Sums of squares for a spin-½ chain with XXZ, YYX and XZ terms

Each site n ∈ ℤ has a spin ½, with Pauli matrices Xₙ, Yₙ, Zₙ, and

H = Σₙ [−XₙXₙ₊₁Zₙ₊₂ − 0.75 YₙYₙ₊₁Xₙ₊₂ + 0.75 XₙZₙ₊₁].

Bound the ground-state energy per site, e, by writing H as a constant plus squares.

Bounds are rounded outwards (lower ones down, upper ones up), but values after ≈ are rounded to the nearest. Gaps come from the printed numbers.

Term by term, e ≥ −2.5. Anticommuting terms do better: (0.75X₁Z₂ − X₂X₃Z₄ − 0.75Y₂Y₃X₄)² = 2.125, so e ≥ −√2.125 ≥ −1.458.

A square A†A has a nonnegative mean, and a Pauli string's lies in [−1, 1]. Write ≃ for equality once summed over translates.
A = 10 + 2X₃ + 5X₂Z₃ − 3X₁X₂Z₃ − 3X₃X₄Z₅ − 6Y₃Y₄X₅ has A†A = 183 − 30X₁ + 40X₃ + 100X₂Z₃ − 12X₄Z₅ − 60X₁X₂Z₃ − 60X₃X₄Z₅ − 120Y₃Y₄X₅ ≃ 183 + 10X₁ + 88X₁Z₂ − 120X₁X₂Z₃ − 120Y₁Y₂X₃.
B = 6 + 3X₂Z₃ + 3X₃Z₄ − 2X₁X₂Z₃ − 2X₂X₃Z₄ − 3X₃X₄Z₅ has B†B = 71 − 12X₁ − 12X₂ + 36X₂Z₃ + 36X₃Z₄ − 24X₁X₂Z₃ − 24X₂X₃Z₄ − 36X₃X₄Z₅ ≃ 71 − 24X₁ + 72X₁Z₂ − 84X₁X₂Z₃.
The summand of H is then ≃ (1/160) A†A + (1/360) B†B − 1931/1440 + (1/240) X₁ − (1/60) X₁X₂Z₃, so e ≥ −1931/1440 − 1/240 − 1/60 = −1961/1440 ≈ −1.3618.

Matrix-product states of bond dimension χ give e ≤ −0.974 (χ = 2), −1.023 (χ = 4), −1.028 (χ = 8), −1.031 (χ = 16) and −1.032 (χ = 32). From its unrounded means, the best has ⟨A†A⟩ = 44.878 and ⟨B†B⟩ = 12.5. With their weights these contribute 0.280 + 0.035 = 0.315 to its excess of about 0.330 over −1961/1440, and the leftover strings the rest. The best product state found has −0.747, which puts the correlation energy at about 0.285. Gaps to −1.032 below are fractions of that.

A semidefinite program finds the best squares built from all strings, of limited length, in a window of sites, with leftover terms of H bounded by their size:

most factors | most sites spanned | window | strings | e ≥ | gap | time
1 | 1 | 4 | 13 | −2.5 | 515% | 0.01 s
1 | 1 | 12 | 37 | −2.5 | 515% | 0.02 s
2 | 2 | 4 | 40 | −1.429 | 139% | 0.02 s
2 | 2 | 10 | 112 | −1.395 | 127% | 0.4 s
2 | 3 | 6 | 100 | −1.207 | 61% | 0.2 s
3 | 3 | 4 | 112 | −1.216 | 65% | 0.2 s
3 | 3 | 6 | 208 | −1.110 | 27% | 3 s
2 | 3 | 10 | 184 | −1.195 | 57% | 3 s

So −1.110 ≤ e ≤ −1.032. The lower bound comes from the row (3, 3, 6), by a separate certificate that is not printed. The row (2, 3, 6) falls from −1.207 to −1.240 when the squares may not use Zₙ anywhere, −1.238 without XₙXₙ₊₁, −1.235 without Yₙ, −1.233 without Xₙ, −1.232 without XₙYₙ₊₂, −1.231 without ZₙXₙ₊₁, −1.230 without YₙXₙ₊₁ and −1.226 without YₙZₙ₊₁. Other strings, which it uses no more than these, were not tested.

uncertified mean | best row's optimum | trial state
XₙXₙ₊₁Zₙ₊₂ | 0.423 | 0.355
YₙYₙ₊₁Xₙ₊₂ | 0.481 | 0.428
XₙZₙ₊₁ | −0.434 | −0.476
Xₙ | −0.219 | −0.234